Free energy of the Ising ferromagnet on the prismatic pentagonal lattice with two types of bond

The infinite prismatic pentagonal lattice has sites A, B and C in each cell (x,y). With a bare letter meaning cell 0, the bonds of type 1 are the translates of A–B, A–B(−1,0), A–C(0,−1) and B–C; those of type 2 are the translates of C–C(1,0). Each site has a spin + or −, and δᵢⱼ is 1 for equal spins and 0 otherwise. The Boltzmann weight has a factor 4^δᵢⱼ for each bond of type 1 and (4/3)^δᵢⱼ for each bond of type 2. Up to a shift of the energy's zero, that is H = −ΣJσᵢσⱼ with βJ₁ = 0.693 and βJ₂ = 0.144. Z sums these weights on a box of N sites with free boundaries. Bound p = lim (ln Z)/N, which is −βf per site.

Bounds are rounded outwards (lower ones down, upper ones up). Gaps and percentages come from the printed numbers.

Give the states +, − independent probabilities (48/49, 1/49) on A and B; (24/25, 1/25) on C. By Gibbs–Bogoliubov, p is at least any state's entropy plus its mean log weight, here 0.1224 + 1.2675 ln 4 + 0.3077 ln(4/3), so p ≥ 1.9680.

Order the sites by y, then x, then letter, and write the weight as a product of one factor W per site, which depends on that site and on a few earlier ones, its shield. Summing over the last site turns its W into a number R(shield), and so on backwards, so each site multiplies Z by between min R and max R. Moving a positive factor from some sites in one W to their translates in another leaves p unchanged, and can make R more even. Each site is numbered 0, and its shield 1, 2, … is the first k of its list, but always includes those before the semicolon, with which it interacts.
A: B(−1,0), C(0,−1); C(1,−1), C(−1,0), C(2,−1), C(3,−1), C(−2,0), C(4,−1), C(−3,0), C(5,−1), C(−4,0)
B: A; C(1,−1), C(−1,0), C(2,−1), C(3,−1), C(−2,0), C(4,−1), C(−3,0), C(5,−1), C(−4,0), C(6,−1)
C: B, C(−1,0); C(2,−1), C(1,−1), C(−2,0), C(3,−1), C(4,−1), C(−3,0), C(5,−1), C(−4,0), C(6,−1)
Shield states are listed up to reversing all spins.

With nothing moved, only the sites that interact with site 0 matter.
A: W = 4^(δ₀₁ + δ₀₂), so R(++) = 16 + 1 = 17, R(+−) = 2×4 = 8.
B: W = 4^δ₀₁, and R = 4 + 1 = 5 always.
C: W = 4^δ₀₁ · (4/3)^δ₀₂, so R(++) = 16/3 + 1 = 19/3, R(+−) = 4 + 4/3 = 16/3.
Hence 8 × 5 × 16/3 ≤ e^(3p) ≤ 17 × 5 × 19/3, and 1.787 ≤ p ≤ 2.097.

At k = 2, move factors from 1,2 of A to 0,2 of B.
A: W = 4^(δ₀₁ + δ₀₂) · (1/2)^δ₁₂, so R(++) = 8 + 1/2 = 17/2, R(+−) = 2×4 = 8.
B: W = 4^δ₀₁ · 2^δ₀₂, so R(++) = 8 + 1 = 9, R(+−) = 4 + 2 = 6.
C: W = 4^δ₀₁ · (4/3)^δ₀₂, so R(++) = 16/3 + 1 = 19/3, R(+−) = 4 + 4/3 = 16/3.
Hence 8 × 6 × 16/3 ≤ e^(3p) ≤ 17/2 × 9 × 19/3, and 1.848 ≤ p ≤ 2.062.

At k = 3, move factors from 1,2 of A to 0,2 of B; 2,3 of A to 2,0 of C; 1,2 of B to 0,3 of A and 1,2 of C to 0,3 of B.
A: W = 4^(δ₀₁ + δ₀₂) · (8/17)^δ₁₂ · (6/7)^δ₂₃ · (10/7)^δ₀₃, so R(+++) = 7680/833 + 48/119 = 8016/833, R(++−) = 128/17 + 80/119 = 976/119, R(+−+) = 40/7 + 4 = 68/7, R(+−−) = 24/7 + 240/49 = 408/49.
B: W = 4^δ₀₁ · (17/8)^δ₀₂ · (7/10)^δ₁₂ · (13/10)^δ₀₃, so R(+++) = 1547/200 + 7/10 = 1687/200, R(++−) = 119/20 + 91/100 = 343/50, R(+−+) = 26/5 + 17/8 = 293/40, R(+−−) = 4 + 221/80 = 541/80.
C: W = 4^δ₀₁ · (4/3)^δ₀₂ · (7/6)^δ₀₂ · (10/13)^δ₁₂, and R = 560/117 + 10/13 = 50/9 always.
Hence 976/119 × 541/80 × 50/9 ≤ e^(3p) ≤ 68/7 × 1687/200 × 50/9, and 1.910 ≤ p ≤ 2.041.

Next, arbitrary moved factors are optimized for each side separately, the lower one by a local search, which tries breaking the symmetry only up to k = 9. The upper bound is then the Markov entropy decomposition, which replaces the entropy per site by that of a site given its shield. Gaps are relative to Δ = p − 1.6653, the gain over uniformly random states, which is 0.324 at the midpoint of the best bounds.
k | shield states | p ≥ | p ≤ | gap/Δ | time
1 | 5 | 1.979 | 2.097 | 36% | 0.1 s
2 | 6 | 1.982 | 2.059 | 24% | 0.2 s
3 | 12 | 1.983 | 2.030 | 15% | 0.2 s
4 | 24 | 1.986 | 2.008 | 6.8% | 0.2 s
5 | 48 | 1.986 | 2.003 | 5.2% | 0.3 s
7 | 192 | 1.9868 | 1.9959 | 2.8% | 0.6 s
9 | 768 | 1.9868 | 1.9935 | 2.1% | 5 s
11 | 3,072 | 1.9868 | 1.9922 | 1.7% | 28 s

Adding C(−1,0) for A, C(2,−1) for B and C(1,−1) for C at k = 4 divides the gap by 2.1, while adding C(2,−1) for A, C(3,−1) for B and C(−2,0) for C at k = 5 removes 23% of it. The Bethe approximation, 1.9849, lies 0.59% of Δ below the best lower bound. At k = 7, the upper bound is 2.097 with nothing moved, no better with one-site factors, 1.9977 with pairs, no better with triples and 1.9959 with four-site factors, as with all factors.

The local distribution that attains the k = 11 upper bound has, uncertified, ⟨δᵢⱼ⟩ = 0.874 on type 1 and ⟨δᵢⱼ⟩ = 0.780 on type 2, against 0.951 and 0.923 in the product state. With the weight (4/3)^(δᵢⱼ) changed to w^(δᵢⱼ), the bounds on p are these.
w | product state ≥ | k = 7 ≥ | k = 7 ≤
11/10 | 1.909 | 1.937 | 1.948
6/5 | 1.935 | 1.956 | 1.970
5/4 | 1.948 | 1.966 | 1.980
4/3 | 1.968 | 1.9868 | 1.9959
3/2 | 2.004 | 2.016 | 2.028
5/3 | 2.037 | 2.0477 | 2.0567
5/2 | 2.168 | 2.1736 | 2.1783